Lower bounds from smaller clusters, for a negative biexciton with hole mass 8 and electron mass 1

Five point charges move in continuous three-dimensional space, with H = Σ pᵢ²/2mᵢ + Σᵢ<ⱼ qᵢqⱼ/rᵢⱼ and ħ = 1. Particles 1 to 5 have charges +1, +1, −1, −1, −1 and masses 8, 8, 1, 1, 1. E is the bottom of the spectrum, at zero total momentum. No exclusion principle is imposed, as if identical particles were bosons or all had different internal states. Labels such as 13 name groups of particles. Bound E by splitting H.

Bounds are rounded outwards (lower ones down, upper ones up). Gaps, and percentages of them, come from the printed numbers.

If H is split into pieces, E is at least the sum of their ground energies. An attraction −g/r with kinetic energy νk²/2, where the momentum k is conjugate to the separation, has the ground energy −g²/(2ν). An isolated pair has ν = 1/mᵢ + 1/mⱼ:
attracting pairs | g | ν | energy alone
13, 14, 15, 23, 24, 25 | 1 | 1.125 | −4/9

Drop the repulsions (12, 34, 35, 45) and divide each particle's kinetic energy equally among its attractions. Rounded down, the pairs get ν₁₃ = ν₁₄ = ν₁₅ = ν₂₃ = ν₂₄ = ν₂₅ = 13/24, so E ≥ −½[6 × 1/(13/24)] ≥ −5.5385. Tuning the shares was found to gain under 1%.

At zero total momentum p₁ can be eliminated, and any combination Σcₙpₙ with cⱼ − cᵢ = 1 (and c₁ = 0) is conjugate to the separation of i and j. A semidefinite program picks
k₁₃ = 0.246p₂ + p₃ + 0.148p₄ + 0.148p₅, ν₁₃ = 0.688
k₁₄ = 0.246p₂ + 0.148p₃ + p₄ + 0.148p₅, ν₁₄ = 0.688
k₁₅ = 0.246p₂ + 0.148p₃ + 0.148p₄ + p₅, ν₁₅ = 0.688
k₂₃ = −0.246p₂ + 0.754p₃ − 0.097p₄ − 0.097p₅, ν₂₃ = 0.688
k₂₄ = −0.246p₂ − 0.097p₃ + 0.754p₄ − 0.097p₅, ν₂₄ = 0.688
k₂₅ = −0.246p₂ − 0.097p₃ − 0.097p₄ + 0.754p₅, ν₂₅ = 0.688
To three decimals, Σνk² is 0.25p₂² + 1.122p₃² + 1.122p₄² + 1.122p₅² + 0.249p₂·p₃ + 0.249p₂·p₄ + 0.249p₂·p₅ + 0.249p₃·p₄ + 0.249p₃·p₅ + 0.249p₄·p₅, and twice the kinetic energy is 0.25p₂² + 1.125p₃² + 1.125p₄² + 1.125p₅² + 0.25p₂·p₃ + 0.25p₂·p₄ + 0.25p₂·p₅ + 0.25p₃·p₄ + 0.25p₃·p₅ + 0.25p₄·p₅. Unrounded, the latter minus the former is positive semidefinite. So E ≥ −½[6 × 1/0.688] ≥ −4.3605.

A triple can also keep part of a repulsion. Each takes a positive part of the kinetic form, which fixes its three ν (rounded here, with their shares of the isolated values; the rest of each is spent in triples that lack that pair). Its energy is at least inf (hφ)/φ for its Hamiltonian h and any φ > 0 (Barta). Here log φ is a polynomial of 255 terms in compactified distances, and Bernstein expansions verify the infimum. With optimized shares:
134 (and likewise 135, 145, 234, 235, 245): potential −0.365/r₁₃ − 0.365/r₁₄ + 0.5/r₃₄, with ν₁₃ = 0.2823 (25%), ν₁₄ = 0.2823 (25%), ν₃₄ = 0.0894 (4.5%). Its pair 13 alone would have −0.2360, and the triple is above −0.23647.
123 (and likewise 124, 125): potential −0.27/r₁₃ − 0.27/r₂₃ + (1/3)/r₁₂, with ν₁₃ = 0.2802 (25%), ν₂₃ = 0.2802 (25%), ν₁₂ < 0.0001. Its pair 13 alone would have −0.1301, and the triple is above −0.13105.
So E ≥ −6 × 0.23647 − 3 × 0.13105 ≥ −1.8120.

From above, 300 correlated Gaussians give E ≤ −1.0319, in ball arithmetic. Relative to that energy:
pieces | E ≥ | gap | seconds
pairs, equal shares | −5.5385 | 437% | –
pairs, mixed momenta | −4.3605 | 323% | 0.02
triples | −1.8120 | 76% | 45
Thus −1.8120 ≤ E ≤ −1.0319, from the row for triples. Triples close 77% of the gap that pairs leave.

The rest is uncertified. The triples' own trial energies add up to −1.8061, so up to about 0.76% of their gap comes from bounding them, and the rest from the splitting. With the repulsions dropped, the best triples would give about −4.16. In the Gaussian state the repulsion is 0.509 (12) and 1.10 (34, 35, 45), or 48% of the pairs' gap of 3.3286. Each triple's mean in that state exceeds its bound. The last column is the loss, relative to |E|, of the best splitting without that triple and its copies.
triple | mean | excess, over all copies | loss without it
134 (×6) | −0.13290 | 0.62142 | 98%
123 (×3) | −0.07816 | 0.15867 | 37%

The relaxations' optimal ⟨1/r⟩, beside the Gaussian state's:
pairs | coupling | pairs' optimum | triples' optimum | Gaussians
12 | +1 | dropped | 0.27 | 0.509
13, 14, 15, 23, 24, 25 | −1 | 1.45 | 0.65 | 0.612
34, 35, 45 | +1 | dropped | under 0.003 | 0.366